Cutting a 15-site piece of the square lattice into fragments: lower bounds in the Hubbard model

The sites, with one orbital each, lie on a square grid:

         1
 2   3   4   5   6
 7   8       9  10  11  12
                13  14  15

The 18 nearest-neighbour bonds are 2–3–4–5–6, 7–8, 9–10–11–12, 13–14–15, 1–4, 2–7, 3–8, 5–9, 6–10, 10–13, 11–14 and 12–15. The Hamiltonian is H = −t Σ hᵢⱼ + Σ εᵢnᵢ + U Σ nᵢ↑nᵢ↓, where hᵢⱼ = Σσ (c†ᵢσ cⱼσ + h.c.) hops along a bond. Here t = 1 and U = 3, so energies are in units of t. The site energy εᵢ is 3 on sites 2 and 8, and 0 elsewhere.

We bound E₀, the lowest energy of this finite lattice model with 13 electrons, using interacting pieces of at most six sites.

Bounds are rounded outwards (lower ones down, upper ones up, after a tiny safety margin that can shift even round values), unless marked “about”. Gaps and percentages come from the printed numbers.

From above, the best determinant found gives −8.738 and a matrix-product state of bond dimension 200 gives E₀ ≤ −9.717, with a hopping energy of −15.5. For a lower bound, put xᵢ = nᵢ − 1 and qᵢ = xᵢ²/2. Since Σxᵢ = −2, the on-site terms equal 3Σqᵢ + 3x₂ + 3x₈ + 3, and any multiple μ(Σxᵢ + 2) can be subtracted. If H is cut into pieces, E₀ is at least the sum of their lowest eigenvalues, each taken over all electron numbers N and spins S (Anderson's bound).

Start with the bonds. Each term is shared equally among those of the 18 pieces that contain it. Here μ = −1.2, which leaves a constant of 5.4. Like pieces share a row.

piece | how many | N, S | energy ≥
−h₁₄ + 3q₁ + q₄ + 1.2x₁ + 0.4x₄ | 1 | 2, 0 | −1.2916
−h₂₃ + 1.5q₂ + q₃ + 2.1x₂ + 0.4x₃ | 2 | 1, 1/2 | −1.8602
−h₂₇ + 1.5(q₂ + q₇) + 2.1x₂ + 0.6x₇ | 2 | 1, 1/2 | −1.8501
−h₃₄ + q₃ + q₄ + 0.4(x₃ + x₄) | 3 | 2, 0 | −1.5616
−h₅₆ + q₅ + 1.5q₆ + 0.4x₅ + 0.6x₆ | 5 | 2, 0 | −1.4756
−h₆,₁₀ + 1.5q₆ + 0.75q₁₀ + 0.6x₆ + 0.3x₁₀ | 3 | 2, 0 | −1.5276
−h₁₀,₁₁ + 0.75q₁₀ + q₁₁ + 0.3x₁₀ + 0.4x₁₁ | 1 | 2, 0 | −1.6114
−h₁₂,₁₅ + 1.5(q₁₂ + q₁₅) + 0.6(x₁₂ + x₁₅) | 1 | 2, 0 | −1.3861

So E₀ ≥ 5.4 − 1.2916 − 2×1.8602 − 2×1.8501 − 3×1.5616 − 5×1.4756 − 3×1.5276 − 1.6114 − 1.3861 = −22.9553. The pieces' ground states disagree: ⟨q₃⟩ is 0.103 in {2, 3} but 0.189 in {3, 4} (the symmetry-averaged trial state has 0.162). Moving a little of a term to the piece where it contributes the higher energy raises the sum.

The next table tunes the shares, then adds a free-electron piece that spans the whole graph (its minimum is −Σ|one-electron levels|), and then lets overlapping pieces trade terms Sᵢ·Sⱼ, xᵢxⱼ and longer hops that cancel in the sum. Each entry has its own tuned μ. A piece that lies inside a larger one is dropped. A linking piece is a bond that those rings miss, with its neighbours if that makes at most six.

pieces | how many | sites in each | equal | tuned | free piece | trades | gap/hopping energy | seconds
bonds | 18 | 2 | −22.96 | −22.67 | −14.58 | −14.58 | 31% | 1.0
stars (a site and its neighbours) | 14 | 3–5 | −14.38 | −12.49 | −12.16 | −11.87 | 14% | 2.2
connected triples | 29 | 3 | −16.53 | −15.22 | −13.08 | −12.89 | 20% | 4.6
squares with linking pieces | 6 | 4–6 | −12.19 | −11.54 | −11.43 | −11.33 | 10% | 6.2
connected sets of four | 41 | 4 | −15.49 | −11.35 | −11.34 | −11.09 | 8.9% | 14
fused squares (joined in pairs where they share a bond) with linking pieces | 5 | 4–6 | −11.46 | −10.80 | −10.79 | −10.67 | 6.1% | 7.1

For the fused squares with linking pieces, the three steps remove 38%, 1% and 7% of the equal shares' gap. The connected sets of four end above the squares with linking pieces, although the latter have up to six sites. Without the free piece, the tuned bonds do worse than simply dropping U, which gives about −16.30.

Here is a whole certificate on the fused squares with linking pieces, with the shares from the column “tuned” rounded. Here μ = −0.45, which leaves a constant of 3.9. A piece's slack is its mean in the trial state less its bound.

piece | copies | N, S | energy ≥ | slack
−0.6h₁₄ − 0.35(h₂₃ + h₃₈) − 0.7h₃₄ − 0.45h₄₅ + 1.75(q₁ + q₃) + 0.4(q₂ + q₈) + 1.85q₄ + 0.3q₅ + 0.25(x₁ + x₄) + 0.5(x₂ + x₈) + 0.45x₃ + 0.1x₅ | 1 | 4, 1 | −2.116 | 0.140
−0.4h₁₄ − 0.3h₃₄ − 0.55h₄₅ − 0.15(h₅₆ + h₅₉) + 1.25q₁ + 0.25q₃ + 1.15q₄ + 2.25q₅ + 0.05(q₆ + q₉) + 0.2(x₁ + x₄) + 0.1x₃ + 0.15x₅ | 1 | 6, 0 | −0.978 | 0.171
−0.65(h₂₃ + h₃₈) − (h₂₇ + h₇₈) + 2.6(q₂ + q₈) + q₃ + 3q₇ + 2.95(x₂ + x₈) − 0.1x₃ + 0.45x₇ | 1 | 3, 1/2 | −4.575 | 0.071
−0.85(h₅₆ + h₅₉) − (h₆,₁₀ + h₉,₁₀) + 0.45q₅ + 2.95(q₆ + q₉) + 0.65q₁₀ + 0.2x₅ + 0.45(x₆ + x₉) + 0.1x₁₀ | 1 | 4, 0 | −2.680 | 0.409
−(h₁₀,₁₁ + h₁₀,₁₃ + h₁₁,₁₂ + h₁₁,₁₄ + h₁₂,₁₅ + h₁₃,₁₄ + h₁₄,₁₅) + 2.35q₁₀ + 3(q₁₁ + q₁₂ + q₁₃ + q₁₄ + q₁₅) + 0.35x₁₀ + 0.45(x₁₁ + x₁₂ + x₁₃ + x₁₄ + x₁₅) | 1 | 6, 0 | −4.370 | 0.310

So E₀ ≥ 3.9 − 2.116 − 0.978 − 4.575 − 2.680 − 4.370 = −10.819. The slacks add up to 1.101, which is this certificate's gap up to rounding, and 37% of that lies in the piece on {5, 6, 9, 10}. The best entry in the table of all the cuts gives −10.67 ≤ E₀ ≤ −9.717.